Two electrons in an elliptic quantum dot

Two electrons in a trap with frequencies 1 and 3 have the relative Hamiltonian H = p² + ¼[x² + 9y²] + λ/r on ℝ², in oscillator units, with λ = 9. E₁ ≤ E₂ ≤ … are its singlet levels that are even in x and even in y.

Bounds, including ρ, are rounded outwards (lower ones down, upper ones up). Gaps come from the printed numbers.

At λ = 0, the levels (i + ½) + 3(j + ½), with i even and j even, begin with 2 at (0, 0), 4 at (2, 0), 6 at (4, 0), 8 at (0, 2), 8 at (6, 0), 10 at (2, 2), 10 at (8, 0) and 12 at (4, 2). The tangent 9/r ≥ 13.5/2.64 − 4.5r²/2.64³ takes 0.97827 off each squared trap frequency, leaving modes 0.1474 and 2.8323. So E₁ ≥ 6.603 from 5.1136 + 0.5 × 0.1474 + 0.5 × 2.8323 and E₂ ≥ 6.898 from 5.1136 + 2.5 × 0.1474 + 0.5 × 2.8323.

Trial functions are rᵏ cos lθ exp(−0.425r²), with θ the angle from the x axis and |l| ≤ k ≤ D, where the two lowest powers of l = 0 enter only as 1 + λr to keep ⟨H²⟩ finite. H sends rᵏ to (l² − k²)rᵏ⁻² + λrᵏ⁻¹ + (1.7k + 1.7)rᵏ + (1.5275 − 2 cos²θ)rᵏ⁺², and between l = 0, 2 and 4, cos²θ has diagonal 1/2, 1/2, 1/2 and couplings √(1/8) and 1/4.

Levels rise with λ, and if Eₙ₊₁ ≥ ρ, a state with mean η < ρ and variance σ² proves Eₙ ≥ η − σ²/(ρ − η). So start from E₈ ≥ 12, and raise λ while the Ritz value of E₇ (D = 28) stays under that.
λ | Ritz values just below η | η − σ²/(ρ − η) | from here on
3 | 7.91, 9.49, 10.37, 11.25 | 11.9713 − (2.2×10⁻⁵)/(12 − 11.9713) | E₇ ≥ 11.97
4.5 | 7.19, 8.78, 10.25, 11.17 | 11.8727 − (2.5×10⁻⁵)/(11.97 − 11.8727) | E₆ ≥ 11.872
5.75 | 6.11, 7.80, 9.44, 10.89 | 11.7461 − (5.0×10⁻⁶)/(11.872 − 11.7461) | E₅ ≥ 11.746
7.25 | 6.75, 8.46, 10.14 | 11.6397 − (9.6×10⁻⁶)/(11.746 − 11.6397) | E₄ ≥ 11.639

At λ = 9, take ρ = 11.639. On the lowest three Ritz vectors, each negative eigenvalue μ of H − ρ against (H − ρ)² gives one of Lehmann's lower bounds ρ + 1/μ, from E₃ down. E₁'s gap is relative to its Coulomb shift 5.44.
D | functions | E₃ | E₂ | E₁ | σ² for E₁ | gap | time
4 | 8 | [8.03, 13.62] | [2.19, 10.98] | ≤ 7.860 | 1.9 | – | 7 ms
6 | 15 | [8.97, 12.47] | [7.31, 9.82] | ≤ 7.546 | 0.76 | – | 10 ms
8 | 24 | [9.27, 11.60] | [7.43, 9.37] | [−71.58, 7.47] | 0.23 | 1453% | 10 ms
12 | 48 | [9.69, 10.96] | [8.95, 9.18] | [7.4377, 7.4413] | 0.0094 | 0.066% | 30 ms
16 | 80 | [10.76, 10.88] | [9.1559, 9.1590] | [7.440656, 7.440709] | 0.00021 | 0.00097% | 40 ms
24 | 168 | [10.86889, 10.86902] | [9.1586638, 9.1586653] | [7.440700038, 7.440700050] | 4.8×10⁻⁸ | 2.2×10⁻⁷% | 0.12 s
Neither 4 nor 6.898 could have served as Temple's ρ for E₁. E₁'s trial state has weights 0.3751, 0.4519, 0.1380, 0.0292, 0.0050, 0.0007 in l = 0, 2, 4, 6, 8, 10, and under 0.0001 in each other l.